Anharmonic zero-point energy of alumane

In dimensionless normal coordinates q ∈ ℝ⁶, without rotational and Coriolis terms, model alumane (SMILES [AlH3]) by H = Σωᵢ(pᵢ² + qᵢ²)/2 + V₃ + V₄ + 0.5Σqᵢ⁶, with pᵢ = −i∂ᵢ. In cm⁻¹, ω₁ = 1937 (Al–H stretch), ω₂ = 1937 (Al–H stretch), ω₃ = 1929 (Al–H stretch), ω₄ = 799 (bend), ω₅ = 799 (bend) and ω₆ = 710 (bend), and

V₃ = −73q₁³ − 304(q₁²q₃ + q₂²q₃) + 220q₁q₂² − 50q₁q₄² + 50q₁q₅² − 100(q₂q₄q₅ + q₃³) + 67(q₃q₄² + q₃q₅²) + 93q₃q₆²,
V₄ = 11(q₁⁴ + q₂⁴) + 23q₁²q₂² + 43(q₁²q₃² + q₂²q₃²) − 11(q₁²q₄² + q₂²q₅²) − 34(q₁²q₅² + q₂²q₄²) − 28(q₁²q₆² + q₂²q₆²) − 63q₁q₂²q₃ + 57q₂q₃q₄q₅ + 6.9q₃⁴ − 20(q₃²q₄² + q₃²q₅²) − 25q₃²q₆² + 2.7(q₄⁴ + q₅⁴) + 5.3q₄²q₅² + 4.7(q₄²q₆² + q₅²q₆²) + 2.8q₆⁴.

These are the leading terms, rounded, of a fit to B3LYP/def2-TZVPP gradients (dropping the other terms can break the symmetry), and the sextic wall is added by hand. Bound the lowest eigenvalue E. All claims are about this model, not about experiment.

Bounds, including any figure marked "at least", are rounded outwards (lower ones down, upper ones up), and the threshold for t is rounded up. Widths and percentages come from the printed numbers.

The wall is needed. Without it, the potential along q = t(1, 0, 0, 0, 0, 1) is 1323.5t² − 73t³ − 14.2t⁴, negative beyond t = 7.43, so a wave packet moved out there has arbitrarily low energy.

The harmonic ground state has energy 4055.5, plus ¾(22 + 6.9 + 5.4 + 2.8) + ¼(23 + 86 − 22 − 68 − 56 − 40 − 25 + 5.3 + 9.4) = 6 from V₄ and 5.625 from the wall. So E ≤ 4067.125. At second order, V₃'s mean slopes lower this by 0.5²/3874 + 340.5²/3858 = 30.05, and its three-quantum states by 14.02 (3.98 from q₁²q₃). The result, 4023.06, is no bound.

For polynomials Wᵢ(q), ‖(∂ᵢ + Wᵢ)ψ‖² ≥ 0 says that pᵢ² ≥ ∂ᵢWᵢ − Wᵢ². So E ≥ L if the potential plus Σωᵢ(∂ᵢWᵢ − Wᵢ²)/2 − L is a sum of squares. A semidefinite program finds W and Gram matrices of sizes 23, 13, 13, 13, 10, 4, 4 and 4, which are then made exact and checked. The slack is the distance from L to the best upper bound, 4024.34, relative to the 42.8 by which the harmonic state lies above that.

terms in Wᵢ | coefficients | L | slack | time
linear | 10 | 1736.7 | 5340% | 400 ms
linear, and qᵢ², qᵢ³ | 18 | 3443.1 | 1360% | 600 ms
any quadratic (without qᵢ³) | 35 | 2488.8 | 3590% | 400 ms
cubic in qᵢ and one other mode | 72 | 3974.4 | 117% | 300 ms
any cubic | 95 | 4013.7 | 25% | 500 ms

Ritz's method gives E ≤ 4037.60 with up to 2 quanta (28 states), 4024.47 with up to 4 quanta (210 states), 4024.35 with up to 6 quanta (924 states) and 4024.34 with up to 10 quanta (8008 states).

The last certificate's largest terms are

W₁ ≈ 0.993q₁ − 0.097q₁q₃ − 0.039q₁² + 0.024q₂²
W₂ ≈ 0.998q₂ − 0.107q₂q₃ + 0.086q₁q₂ − 0.021q₄q₅
W₃ ≈ 0.997q₃ − 0.125 − 0.057q₁² − 0.051q₃²
W₄ ≈ 0.99q₄ + 0.043q₃q₄ − 0.036q₂q₅ − 0.03q₁q₄
W₅ ≈ 0.99q₅ + 0.041q₃q₅ − 0.039q₂q₄ + 0.029q₁q₅
W₆ ≈ 0.988q₆ + 0.063q₃q₆ − 0.023q₁²q₆ − 0.018q₂²q₆

To first order, −304q₁²q₃ calls for 2·(−304)/5803 = −0.10 as the coefficient of q₁q₃ in W₁; the optimum has −0.097. The dual program is a relaxation: it minimizes the energy over moments of q that obey just these inequalities. The next table gives the fall in L when one Wᵢ alone is kept linear, and uncertified moments for linear W / cubic W / the best Ritz state.

mode | loss | ⟨q⟩ | ⟨q²⟩ | ⟨q⁴⟩
1 (1937) | 170 | 0.223 / 0.004 / 0.005 | 1.580 / 0.519 / 0.513 | 39.98 / 0.74 / 0.79
2 (1937) | 430 | 0 | 1.587 / 0.517 / 0.512 | 54.59 / 0.73 / 0.79
3 (1929) | 230 | 0.305 / 0.179 / 0.175 | 1.890 / 0.549 / 0.542 | 55.21 / 0.83 / 0.90
4 (799) | 73 | 0 | 1.609 / 0.508 / 0.504 | 56.14 / 0.81 / 0.76
5 (799) | 45 | 0 | 1.356 / 0.507 / 0.504 | 39.84 / 0.80 / 0.76
6 (710) | 23 | 0 | 1.361 / 0.511 / 0.507 | 40.17 / 0.81 / 0.77

Of the first row's slack, the second row (one-mode terms) removes 75%, and the fourth (those and pairs of modes) 98%. For this model of alumane, 4013.7 ≤ E ≤ 4024.34, a width of 0.26% of E. The harmonic value 4055.5 is too high by at least 31, and the second-order one is not excluded. With the wall raised from 0.5, the same methods give [4024, 4037] (width 13) at 1.5 and [4050, 4075] (width 25) at 5.

Gaps and ratios use the printed bounds unless stated. Intermediate decimals and uncertified values are each rounded from full precision, but the second-order result uses the printed terms. The final lower bound is the row 'any cubic', and needs its whole certificate, not just the terms printed.